The low levels of HeH₁₂¹³⁺ as a centred cuboctahedron

Nucleus 1 (charge 2) is at the origin; nuclei 2–13 (charge 1) are 3 from the origin along the permutations of (±1,±1,0). They are held fixed. An electron in ℝ³, at distances r₁, …, r₁₃ from them, has H = −½Δ − 2/r₁ − 1/r₂ − … − 1/r₁₃ in atomic units. Which levels lie below −3.51125, and in what order?

Bounds are rounded outwards (lower ones down, upper ones up). Gaps come from the printed bounds.

The point group Oh makes the sites within {2–13} equivalent. Its 10 symmetry sectors are named here by a function that belongs to each, about the centroid, (s) being the invariant one; (x²−y²) is 2-fold, and (x,y,z), (xy) and (z(x²−y²)) are 3-fold. The second level of (s) is called 2(s). One s orbital on each of the 13 sites spans 2×(s), (x,y,z), (xy), (x²−y²) and (z(x²−y²)).

The table gives the distances Rᵢⱼ and, from their unrounded values, the potential of the other charges Zⱼ and ⟨H⟩ (rounded up) in each nucleus's own 1s orbital.
site | to 1 | to 2–13 | Σ Zⱼ/Rᵢⱼ | 1s energy
1 | – | 3 (×12) | 4.00 | −5.99
2 | 3 | 3 (×4), 4.24 (×2), 5.20 (×4), 6 | 3.41 | −3.88

By Birman–Schwinger, the levels below −(2.65)²/2 are as many as the eigenvalues above 2.65 of Σ ZᵢPᵢₙ/n, where Zᵢ is site i's charge and Pᵢₙ projects on its shell n of Sturmians (hydrogen orbitals with exponent 2.65) in the inner product of −½Δ + 3.51125. Past shell N, replacing 1/n by 0 can only lower that count, and by 1/(N+1) only raise it. The larger count is finite once 14/(N+1) < 2.65, from N = 5 on. Interval arithmetic gives these numbers of levels in each sector, and of states in all:
N | (s) | (x,y,z) | (xy) | (x²−y²) | (z(x²−y²)) | others | states | time
2 | ≥0 | ≥0 | ≥0 | ≥0 | ≥0 | ≥0 | ≥0 | 5 ms
3 | ≥0 | ≥0 | ≥0 | ≥0 | ≥0 | ≥0 | ≥0 | 6 ms
4 | ≥0 | ≥0 | ≥0 | ≥0 | ≥0 | ≥0 | ≥0 | 6 ms
6 | 1–4 | 1–3 | 0–2 | 0–2 | 0–1 | 0–1 | 4–27 | 40 ms
8 | 2–3 | 1–2 | 1 | 1 | 0–1 | 0 | 10–17 | 0.1 s
12 | 2 | 2 | 1 | 1 | 1 | 0 | 16 | 0.7 s
So exactly 16 states, not counting spin, lie below −3.51125.

Moving the exponent from 2.65 until a count changes encloses each level E.
level | N=4 (80 ms) | N=8 (0.2 s) | N=15 (3.8 s) | functions | last gap/(−E)
1(s) | [−9.69, −3.47] | [−6.31, −5.70] | [−6.037, −5.951] | 426 | 1%
2(s) | [−6.50, −2.23] | [−4.54, −4.07] | [−4.412, −4.376] | 426 | 0.8%
1(x,y,z) | [−6.49, −2.58] | [−4.48, −4.32] | [−4.4522, −4.4474] | 1088 | 0.1%
2(x,y,z) | [−5.83, −1.40] | [−3.71, −3.15] | [−3.606, −3.588] | 1088 | 0.5%
1(xy) | [−6.49, −2.04] | [−4.06, −3.66] | [−3.981, −3.967] | 1016 | 0.4%
1(x²−y²) | [−6.49, −1.98] | [−3.95, −3.57] | [−3.872, −3.859] | 746 | 0.3%
1(z(x²−y²)) | [−6.49, −1.55] | [−3.81, −3.08] | [−3.650, −3.622] | 1000 | 0.8%
Of 19 pairs of levels in different sectors, these columns order 0, 12 and 19. N = 15 proves 1(s) < 1(x,y,z) < 2(s) < 1(xy) < 1(x²−y²) < 1(z(x²−y²)) < 2(x,y,z). For the ground level, the first table's −5.99 is a better ceiling.

The first excitation, to 1(x,y,z), costs between 1.53 and 1.59.

With all lengths times 0.5, N = 15 gives 1(s) in [−9.970, −9.953], 1(x,y,z) in [−7.7650, −7.7613], 2(s) in [−7.103, −7.080], 1(xy) in [−6.4486, −6.4414], 1(x²−y²) in [−6.2070, −6.2016], 1(z(x²−y²)) in [−5.267, −5.253] and 2(x,y,z) in [−5.1453, −5.1424]. So these levels have the same order at both sizes.